Is there a gap in a chain of 4 species with biased exchange?

Each site of an infinite chain has the states |0⟩, |1⟩, |2⟩, |3⟩, and H = Σhᵢ, where hᵢ acts on 2 consecutive sites as P₁ + P₂ + P₃ + P₄ + P₅, with orthogonal projectors on
P₁: |01⟩ − 4|10⟩
P₂: |02⟩ − 2|20⟩
P₃: |03⟩ − 4|30⟩
P₄: |13⟩ − 2|31⟩
P₅: 2|23⟩ − 3|32⟩
Bound Δ, the infimum of the positive spectrum over all finite defects and domain walls between zero-energy states.

All bounds are rounded outwards (lower ones down, upper ones up). The factor after “at least” comes from the printed bounds, and is rounded down.

The moves conserve the counts N(1), N(2) and N(3). Up to period 3, the repeating patterns on which no term acts are 0, 1, 2, 3, 12, 112 and 122.

Upper bounds. H maps a finite defect in such patterns only to other shapes and positions of it, and any positive level among these is at least Δ (z is the Bloch phase per step, tried at ±1). A search of hundreds of defects for low levels gave these examples:
- …000 1 000… only hops, in steps of 1. On it 17H = 17 − 4z − 4z⁻¹. At z = 1 this is 9/17.
- …000 2 000… only hops, in steps of 1. On it 5H = 5 − 2z − 2z⁻¹. At z = 1 this is 1/5.
- …222 3 222… only hops, in steps of 1. On it 13H = 13 − 6z − 6z⁻¹. At z = 1 this is 1/13.

On 3 sites, h₁+h₂ splits the strings on which it acts into connected classes. Those with the lowest nonzero levels are:
001 010 100 (and 3 more with this spectrum): [[1,−4,0], [−4,17,−4], [0,−4,16]]/17, eigenvalues 0, 13/17, 21/17
002 020 200 (and 3 more with this spectrum): [[1,−2,0], [−2,5,−2], [0,−2,4]]/5, eigenvalues 0, 3/5, 7/5
012 102 120: [[5,−20,0], [−20,97,−34], [0,−34,68]]/85, characteristic polynomial x(85x² − 170x + 69), eigenvalues 0, (85 − 4√85)/85, (85 + 4√85)/85
023 032 203 230 302 320: [[561,−510,−442,0,0,0], [−510,830,0,0,−260,0], [−442,0,949,−260,0,0], [0,0,−260,1380,0,−510], [0,−260,0,0,1261,−442], [0,0,0,−510,−442,1649]]/1105, characteristic polynomial x(x − 2)(221x² − 442x + 201)², eigenvalues 0, 0.699 (×2), 1.30 (×2), 2
123 132 312: [[20,−30,0], [−30,58,−26], [0,−26,52]]/65, characteristic polynomial x(65x² − 130x + 56), eigenvalues 0, (65 − 3√65)/65, (65 + 3√65)/65
213 231 321: [[13,−26,0], [−26,72,−30], [0,−30,45]]/65, characteristic polynomial x(65x² − 130x + 49), eigenvalues 0, (65 − 4√65)/65, (65 + 4√65)/65
223 232 322 (and 1 more with this spectrum): [[4,−6,0], [−6,13,−6], [0,−6,9]]/13, eigenvalues 0, 7/13, 19/13

Lower bounds. Let εₘ be the least nonzero level of m consecutive terms with open ends. Terms more than 1 apart commute, so their products are ≥ 0, and ‖h‖ ≤ 1. Squaring the block and adding its translates, as Knabe did, then gives Δ ≥ (mεₘ − 1)/(m − 1). Gosset and Mozgunov's weights j(m + 1 − j) on the terms give (35/32)(ε₅ − 1/7) at m = 5. A semidefinite program also finds a γ for which H² − γH splits into positive m-term pieces and positive distant products, so Δ ≥ γ.
m | largest matrix | εₘ ≥ | in the class of | Knabe | Gosset–Mozgunov | unknowns in the program | γ | seconds
2 | 6 | 0.5038 | 213 | 0.0076 | 0.0076 | 5 | 0.0769230 | 0.03
3 | 12 | 0.3223 | 2213 | none | 0.0309 | – | not run | 0.02
4 | 30 | 0.2370 | 22213 | none | 0.0440 | – | not run | 0.06
5 | 90 | 0.1898 | 222213 | none | 0.0513 | – | not run | 0.2

A short certificate, checked exactly, is M = {h₁,h₂} + ΣᵢΣ_P aᵢ(P) Pᵢ ≥ 0, where h = ΣP:
projector | a₁, a₂ | 1 − Σa
P₁, P₂, P₃ | 1/2, 11/26 | 1/13
P₄ | 1/3, 23/39 | 1/13
P₅ | 6/13, 6/13 | 1/13
The anticommutators have total weight 1 at distance 1, as in H², and farther terms commute and have products ≥ 0. So the translates of M add up to at most H² − (1/13)H, and Δ ≥ 1/13. On each class of connected states on which a term acts, M is
001 010 100 (and 3 more with this spectrum): [[187,−852,416], [−852,4045,−2548], [416,−2548,3536]]/7514, eigenvalues 0, 0.171, 0.863
002 020 200 (and 1 more with this spectrum): [[55,−162,104], [−162,493,−338], [104,−338,260]]/650, characteristic polynomial x(32500x² − 40400x + 1407), eigenvalues 0, 0.0359, 1.21
012 102 120: [[65,−364,208], [−364,2059,−1206], [208,−1206,748]]/2210, eigenvalues 0, 0.0147, 1.28
013 031 103 130 301 310: eigenvalues 0, 0.171, 0.229, 0.863, 0.959, …
021 201 210: [[221,−494,208], [−494,1147,−636], [208,−636,880]]/2210, eigenvalues 0, 0.189, 0.828
023 032 203 230 302 320: eigenvalues 0, 0.110, 0.124, 0.992, 1.01, …
113 131 311 (and 1 more with this spectrum): [[115,−308,156], [−308,837,−442], [156,−442,260]]/975, characteristic polynomial x(24375x² − 30300x + 749), eigenvalues 0, 0.0252, 1.22
123 132 312: [[360,−774,468], [−774,1681,−1040], [468,−1040,676]]/2535, characteristic polynomial x(12675x² − 13585x + 168), eigenvalues 0, 0.0125, 1.06
213 231 321: [[299,−910,468], [−910,2804,−1476], [468,−1476,810]]/2535, eigenvalues 0, 0.0128, 1.53
223 232 322 (and 1 more with this spectrum): [[24,−60,36], [−60,150,−90], [36,−90,54]]/169, eigenvalues 0 (×2), 228/169

The certificate meets the last defect's level, so Δ = 1/13 exactly. The level ε₅ exceeds Δ by a factor of at least 2.4.